Three bosons in a triple well, in one dimension

Three bosons (ħ = m = 1) move in the continuum on the whole line, in the potential v(x) = −4/cosh²(x + 2.5) − 4.5/cosh²(x) − 4/cosh²(x − 2.5). They have the Gaussian repulsion w(r) = 2 exp(−r²). E is the lowest level, and E′ the second level.

Bounds, including those on v, orbital energies and Onsager's cost, are rounded outwards (lower ones down, upper ones up). Gaps come from the printed numbers.

Cutting the line at ±7 with Neumann conditions can only lower E, and v ≥ −0.002 outside. With one, two or three particles out there, their repulsion dropped and the rest bounded as below, the energy is at least −6.626 − 0.002 = −6.628, −3.603 − 2 × 0.002 = −3.607 or −3 × 0.002 = −0.006. So a lower bound for |x| < 7 holds on the whole line, up to −6.628.

Inside the cuts, orbitals 1 to 4 have energies of at least −3.603, −3.059, −2.973, −1.851. Dropping w gives E ≥ −3 × 3.603 = −10.809.

Onsager: w is positive definite, so the three particles with countercharges 0.6, 1 and 0.6 at −2.5, 0 and 2.5 have energy ≥ 0, self-terms included. In place of their repulsion, v gains 0.6w(|x + 2.5|) + w(|x|) + 0.6w(|x − 2.5|), at a cost of ½(3 + 0.6² + 1² + 0.6²)w(0) + 1.2w(2.5) + 0.36w(5) ≤ 4.725. The new levels inside the cuts give E ≥ −3 × 2.204 − 4.725 = −11.337, worse than dropping w.

A preliminary trial state gives E ≤ −9.53. Bazley's inequality w ≥ P[P(w + c)⁻¹P]⁻¹P − c holds for any projection P and shift c > 0. If P keeps the orbital products with energy under the cutoff −9.53 + 3c, all others stay at or above −9.53, and a finite matrix gives the bound. Projected singly, the pairs in the orbitals (1,1,1), even or odd under exchange, would trade means for harmonic means:
pair | number | ⟨w⟩ | 1/⟨1/(w + 0.5)⟩ − 0.5
(1,1) even | 3 | 1.208 | 0.805
First order is about −10.809 + 3 × 1.208 ≈ −7.185. The cutoff −8.03 keeps 14 states and gives −9.577. The best trial state's main configurations in the first eight orbitals have these uncertified weights.
orbitals | energy | in that matrix's lowest state | in the best trial state
(1,2,2) | −3.603 − 2 × 3.059 = −9.721 | 0.3675 | 0.3881
(1,1,3) | −2 × 3.603 − 2.973 = −10.179 | 0.3287 | 0.2893
(1,3,3) | −3.603 − 2 × 2.973 = −9.549 | 0.1972 | 0.2166
(1,1,1) | −3 × 3.603 = −10.809 | 0.0601 | 0.0471
(3,3,3) | −3 × 2.973 = −8.919 | 0.0288 | 0.0286
(1,2,4) | −3.603 − 3.059 − 1.851 = −8.513 | 0.0075 | 0.0110
(2,2,3) | −2 × 3.059 − 2.973 = −9.091 | 0.0099 | 0.0100
all others | – | 0.0003 | 0.0093

Rayleigh–Ritz with walls at ±7 gives upper bounds, and gaps are relative to w's effect, 1.27.
c | cutoff | Neumann states | lower | upper | gap | time
0.5 | −8.03 | 14 | −9.577 | −9.506 | 5.6% | 30 ms
1 | −6.53 | 39 | −9.5442 | −9.5341 | 0.80% | 30 ms
2 | −3.53 | 139 | −9.53865 | −9.53792 | 0.057% | 40 ms
3 | −0.53 | 345 | −9.53837 | −9.53801 | 0.028% | 90 ms
5 | 5.47 | 1000 | −9.538153 | −9.538109 | 0.0035% | 0.43 s
With fewer states, Neumann cuts at ±3 give −10.352 inside and −10.250 outside, and walls there give −8.487. Neumann cuts at ±4 give −9.586 inside and −7.376 outside, and walls there give −9.495. Altogether −9.538153 ≤ E ≤ −9.538109.

The same method encloses the other states.
state | bound without w (inside the cuts) | main orbitals and weight | lower | upper | minus E
second level | −10.265 | (1,1,2), 89% | −8.811180 | −8.811135 | [0.726929, 0.727018]
third level | −10.179 | (1,1,3), 42% | −8.760387 | −8.760341 | [0.777722, 0.777812]

Other repulsions give:
w | E | E′ − E
0.2 exp(−r²) | [−10.46978, −10.46968] | [0.37385, 0.37401]
0.5 exp(−r²) | [−10.09518, −10.09494] | [0.23785, 0.23831]
exp(−r²) | [−9.76703, −9.76679] | [0.28343, 0.28427]
3 exp(−r²) | [−9.43606, −9.43509] | [1.17492, 1.17663]